A one-dimensional complex A₂BC with contact forces

The real line holds two bosons A of mass 1 and charge −1, one particle B of mass 2 and charge −1 and one particle C of mass 1 and charge 2. H = Σpᵢ²/2mᵢ + Σgᵢⱼδ(xᵢ − xⱼ) over six pairs (ħ = 1), with the charges' products g(AA) = 1, g(AB) = 1, g(AC) = −2 and g(BC) = −2. Is A₂BC stable, and where is the bottom E of its spectrum?

Decimal bounds are rounded outwards (lower ones down, upper ones up). Percentages come from the printed bounds.

A pair of reduced mass μ has the cusp exp(−κ|x|), with κ = −μg: κ(AA) = −1 × 1/2 = −1/2, κ(AB) = −1 × 2/3 = −2/3, κ(AC) = 2 × 1/2 = 1 and κ(BC) = 2 × 2/3 = 4/3. So AC is bound at −½ × 1 × 2 = −1 and BC is bound at −½ × 4/3 × 2 = −4/3.

Hall–Post: the internal kinetic energy is the sum of the pairs' relative ones with weights (mᵢ + mⱼ)/5, and each weight divides that pair's energy. Dropping the AA and AB repulsion leaves E ≥ −2 × 1/(2/5) − (4/3)/(3/5) = −65/9 ≥ −7.2223.

Barta: E is at least the least Hψ/ψ of any positive ψ. The product ψ of the six cusps cancels every δ, and decays in each gap at the rate a = Σκ of the pairs spanning it. With vᵢ = −∂ᵢ ln ψ/mᵢ, the six orderings up to reflection have
ordering | a | v | Hψ/ψ = −Σ½mv²
AABC | −1/6, 2/3, 10/3 | 1/6, −5/6, −4/3, 10/3 | −1/72 − 25/72 − 16/9 − 50/9 = −277/36
AACB | −1/6, 2/3, 0 | 1/6, −5/6, 2/3, 0 | −1/72 − 25/72 − 2/9 = −7/12
ABAC | −1/6, 7/6, 10/3 | 1/6, −2/3, −13/6, 10/3 | −1/72 − 4/9 − 169/72 − 50/9 = −301/36
ABCA | −1/6, 7/6, −1/6 | 1/6, −2/3, 4/3, −1/6 | −1/72 − 4/9 − 8/9 − 1/72 = −49/36
ACAB | −1/6, 7/6, 0 | 1/6, −4/3, 7/6, 0 | −1/72 − 8/9 − 49/72 = −19/12
BAAC | 0, 7/6, 10/3 | 0, −7/6, −13/6, 10/3 | −49/72 − 169/72 − 50/9 = −103/12
The least value, in BAAC, proves E ≥ −103/12 ≥ −8.5834. The rate between A and ABC is −1/6, so ψ is not normalizable and is no trial state.

The v need not be a gradient. Squaring ∂ᵢ + mᵢvᵢ proves E ≥ −max Σ½mv² whenever the separation speeds of two neighbours, before and after their exchange, add up to at least −2g: −2 for AA, −2 for AB, 4 for AC and 4 for BC. The optimum rounds to this, with v reversed and negated in mirror images.
ordering | v | Σ½mv²
AABC | 0, −0.36, −0.83, 2.04 | 2.8345
AACB | −0.64, −1.64, 0, 1.13 | 2.8265
ABAC | 0, −0.08, −1.61, 1.75 | 2.8337
ABCA | −0.26, −1.1, 0.9, 1.54 | 2.8346
ACAB | −1.53, −0.81, 1.55, 0.39 | 2.85185
BAAC | 0, −0.43, −1.43, 1.85 | 2.82615
In ABCA, for instance, AB has −0.84 − 1.16 = −2 with BACA, BC has 2 + 2 = 4 with ACBA and CA has 0.64 + 3.36 = 4 with ABAC. Hence E ≥ −2.85185.

For an upper bound, let the rate in a gap depend freely on the two groups that it separates: a = 0.58 for A–ABC, 1.1 for B–A₂C, 2.6 for C–A₂B, 1.4 for A₂–BC and 1.8 for AB–AC.
ordering | probability | v | Σ½mv² | contacts Σga
AABC | 0.1013 | −0.58, −0.82, −0.6, 2.6 | 4.244 | 0.58 + 1.4 − 5.2 = −3.22
AACB | 0.2393 | −0.58, −0.82, 0.3, 0.55 | 0.8519 | 0.58 − 2.8 − 2.2 = −4.42
ABAC | 0.0788 | −0.58, −0.61, −0.8, 2.6 | 4.240 | 0.58 + 1.8 − 5.2 = −2.82
ABCA | 0.3530 | −0.58, −0.61, 1.22, 0.58 | 1.453 | 0.58 − 3.6 − 1.16 = −4.18
ACAB | 0.1861 | −0.58, −1.22, 0.7, 0.55 | 1.460 | −1.16 − 3.6 + 1.1 = −3.66
BAAC | 0.0415 | −0.55, −0.7, −0.8, 2.6 | 4.248 | 1.1 + 1.8 − 5.2 = −2.3
The unrounded entries give E ≤ −1.9297, and sums of 3, 8 and 24 such functions, with identical particles told apart and then symmetrized, give −2.0278, −2.0947 and −2.1406 (0.78 s).

Against E ≤ −2.1406, relative gaps are 237% for Hall–Post, 301% for Barta and 32% for the unrounded v, whose bound is −2.8346 (10 ms). Dropping the AA repulsion lowers that to −3.111. Dropping the AB repulsion lowers that to −3.453.

The same bound on the fragments gives thresholds of at least −2.1967 for A + ABC, at least −1.8019 for B + A₂C, −4/3 for A₂ + BC, −1 for AB + AC and 0 for C + A₂B. The upper bound is not below the value for A + ABC, so stability is left open.